Counting the bound states of the well r e^(−r) + 12e^(−4r)

In the continuum in three dimensions, H = −∇² + V(r) (ħ = 1, mass ½), with V(r) = −40(r e^(−r) + 12e^(−4r)). For E = 0, −4 and −20, limit the number N(ℓ) of levels below E with angular momentum ℓ, and the total Σ(2ℓ + 1)N(ℓ).

Limits and their constants are rounded outwards to the digits shown (lower ones down, upper ones up), before being turned into whole counts. The tables' limits and the percentages come from the printed numbers.

In t = ln r, N(ℓ) counts the levels of −d²/dt² − q below −λ², where λ = ℓ + ½ and q = r²(E − V). At E = 0, q = 40r³e^(−r) + 480r²e^(−4r), which peaks at r ≈ 3.0. As q ≤ 53.8 ≤ 7.5², only ℓ ≤ 6 can count (Hardy). Each nodal interval needs its own share of ∫q₊^p dt, where q₊ = max(q, 0) (Bargmann for p = 1, otherwise Glaser–Martin–Grosse–Thirring):
∫q₊ dt = 110, times 1/2, gives N ≤ 55.00/λ
∫q₊² dt = 3632.412, times 3/16, gives N ≤ 681.1/λ³
∫q₊⁴ dt ≈ 6526200, times 945/8192, gives N ≤ 752900/λ⁷
∫√q₊ dt ≈ 23.250, times 2/π, gives N ≤ 14.81, as V is monotonic (Calogero–Cohn)
Solvable wells in t, with y ∝ r^b, give both limits. Morse's c + A(2y − y²) has ⌈(√A − √(λ² − c))/|b| − ½⌉ levels. Pöschl and Teller's c + Ay/(1 + y)² has ⌈(√(A + b²/4) − 2√(λ² − c))/b − ½⌉ levels. A negative count means none. Interval arithmetic proves:
(a) Aimed at ℓ = 4, y = r/3.2 allows q ≥ −11.84 + 62(2y − y²), so N ≥ ⌈7.374 − √(λ² + 11.84)⌉.
(b) Aimed at ℓ = 0, y = (r/3)^(2/3) allows q ≥ −4.26 + 38(2y − y²), so N ≥ ⌈8.746 − 3√(λ² + 4.26)/2⌉.
(c) Aimed at ℓ = 4, y = (r/2.8)³ allows q ≤ 19.01 + 148y/(1 + y)², so N ≤ ⌈3.586 − 2√(λ² − 19.01)/3⌉ for λ² > 19.01.
(d) Aimed at ℓ = 0, y = (r/1.8)^(3/2) allows q ≤ 268y/(1 + y)², so N ≤ ⌈10.426 − 4λ/3⌉.
The table has the three integral limits that depend on λ, which are to be rounded down, and the lettered ones, which are to be rounded up. Then come the range that all the limits prove, Calogero and Cohn's included, and the true N from a validated node count.
ℓ | p=1 | p=2 | p=4 | (a) | (b) | (c) | (d) | proved | N
0 | 110 | 5450 | 96400000 | 3.89 | 5.56 | none | 9.76 | 6–10 | 7
1 | 36.7 | 202 | 44100 | 3.62 | 4.91 | none | 8.43 | 5–9 | 6
2 | 22.0 | 43.6 | 1240 | 3.12 | 3.88 | none | 7.10 | 4–8 | 5
3 | 15.8 | 15.9 | 118 | 2.46 | 2.65 | none | 5.76 | 3–6 | 4
4 | 12.3 | 7.48 | 20.2 | 1.70 | 1.31 | 2.85 | 4.43 | 2–3 | 3
5 | 10.0 | 4.10 | 4.95 | 0.88 | −0.07 | 1.36 | 3.10 | 1–2 | 2
6 | 8.47 | 2.49 | 1.54 | 0.01 | −1.49 | 0.38 | 1.76 | 1 | 1
The total, 140, is bracketed by 6 + 15 + 20 + 21 + 18 + 11 + 13 = 104 and 10 + 27 + 40 + 42 + 27 + 22 + 13 = 181. For ℓ ≤ 6, Bargmann alone allows 755, and all the integrals 344. Numerically, as λ rises from ½, N drops at λ ≈ 1.279, 2.302, 3.173, 3.939, 4.556, 5.556 and 6.750. These have Σλ ≈ 27.555 and Σλ³ ≈ 680.98, which are 50% and 99.98% of their Lieb–Thirring limits, 55.00 and 681.1.

At E = −4, q = −4r² + 40r³e^(−r) + 480r²e^(−4r), which peaks at r ≈ 2.1 and vanishes at 3.58. As q ≤ 28.23 ≤ 5.5², only ℓ ≤ 4 can count. The integrals are about 59.863, 1132.0, 544890 and 15.935, so N ≤ 29.94/λ, 212.3/λ³, 62860/λ⁷ and 10.15.
(a) Aimed at ℓ = 3, y = (r/2)^(5/4) allows q ≥ −0.03 + 26(2y − y²), so N ≥ ⌈3.579 − 4√(λ² + 0.03)/5⌉.
(b) Aimed at ℓ = 0, y = r/1.6 allows q ≥ −0.45 + 22(2y − y²), so N ≥ ⌈4.190 − √(λ² + 0.45)⌉.
(c) Aimed at ℓ = 0, y = (r/1.7)^(3/4) allows q ≤ 30(2y − y²), so N ≤ ⌈6.803 − 4λ/3⌉.
ℓ | p=1 | p=2 | p=4 | (a) | (b) | (c) | proved | N
0 | 59.9 | 1700 | 8050000 | 3.15 | 3.35 | 6.14 | 4–7 | 5
1 | 19.96 | 62.91 | 3680 | 2.37 | 2.54 | 4.81 | 3–5 | 4
2 | 11.98 | 13.6 | 103 | 1.57 | 1.60 | 3.47 | 2–4 | 3
3 | 8.56 | 4.96 | 9.78 | 0.77 | 0.62 | 2.14 | 1–3 | 2
4 | 6.66 | 2.33 | 1.69 | −0.03 | −0.36 | 0.81 | 0–1 | 1
The total, 55, is bracketed by 4 + 9 + 10 + 7 = 30 and 7 + 15 + 20 + 21 + 9 = 72.

At E = −20, q = 20r²(−1 + 2r e^(−r) + 24e^(−4r)), which peaks at r ≈ 0.47 and vanishes at 1.12. As q ≤ 14.36 ≤ 4.5², only ℓ ≤ 3 can count. The integrals are about 23.884, 242.91, 35541 and 9.0386, so N ≤ 11.95/λ, 45.55/λ³, 4100/λ⁷ and 5.76.
(a) Aimed at ℓ = 2, y = r/0.5 allows q ≥ −3.14 + 17(2y − y²), so N ≥ ⌈3.623 − √(λ² + 3.14)⌉.
(b) Aimed at ℓ = 0, y = (r/0.53)^(5/4) allows q ≥ −0.5 + 14(2y − y²), so N ≥ ⌈2.493 − 4√(λ² + 0.5)/5⌉.
(c) Aimed at ℓ = 2, y = (r/0.44)^(5/2) allows q ≤ 2.95 + 48y/(1 + y)², so N ≤ ⌈2.317 − 4√(λ² − 2.95)/5⌉ for λ² > 2.95.
(d) Aimed at ℓ = 0, y = (r/0.4)² allows q ≤ 0.02 + 64y/(1 + y)², so N ≤ ⌈3.532 − √(λ² − 0.02)⌉.
ℓ | p=1 | p=2 | p=4 | (a) | (b) | (c) | (d) | proved | N
0 | 23.9 | 365 | 525000 | 1.78 | 1.80 | none | 3.06 | 2–4 | 3
1 | 7.97 | 13.5 | 240 | 1.30 | 1.16 | none | 2.04 | 2–3 | 2
2 | 4.78 | 2.92 | 6.72 | 0.55 | 0.41 | 0.87 | 1.04 | 1 | 1
3 | 3.42 | 1.07 | 0.64 | −0.31 | −0.37 | −0.12 | 0.04 | 0 | 0
The total, 14, is bracketed by 2 + 6 + 5 = 13 and 4 + 9 + 5 = 18.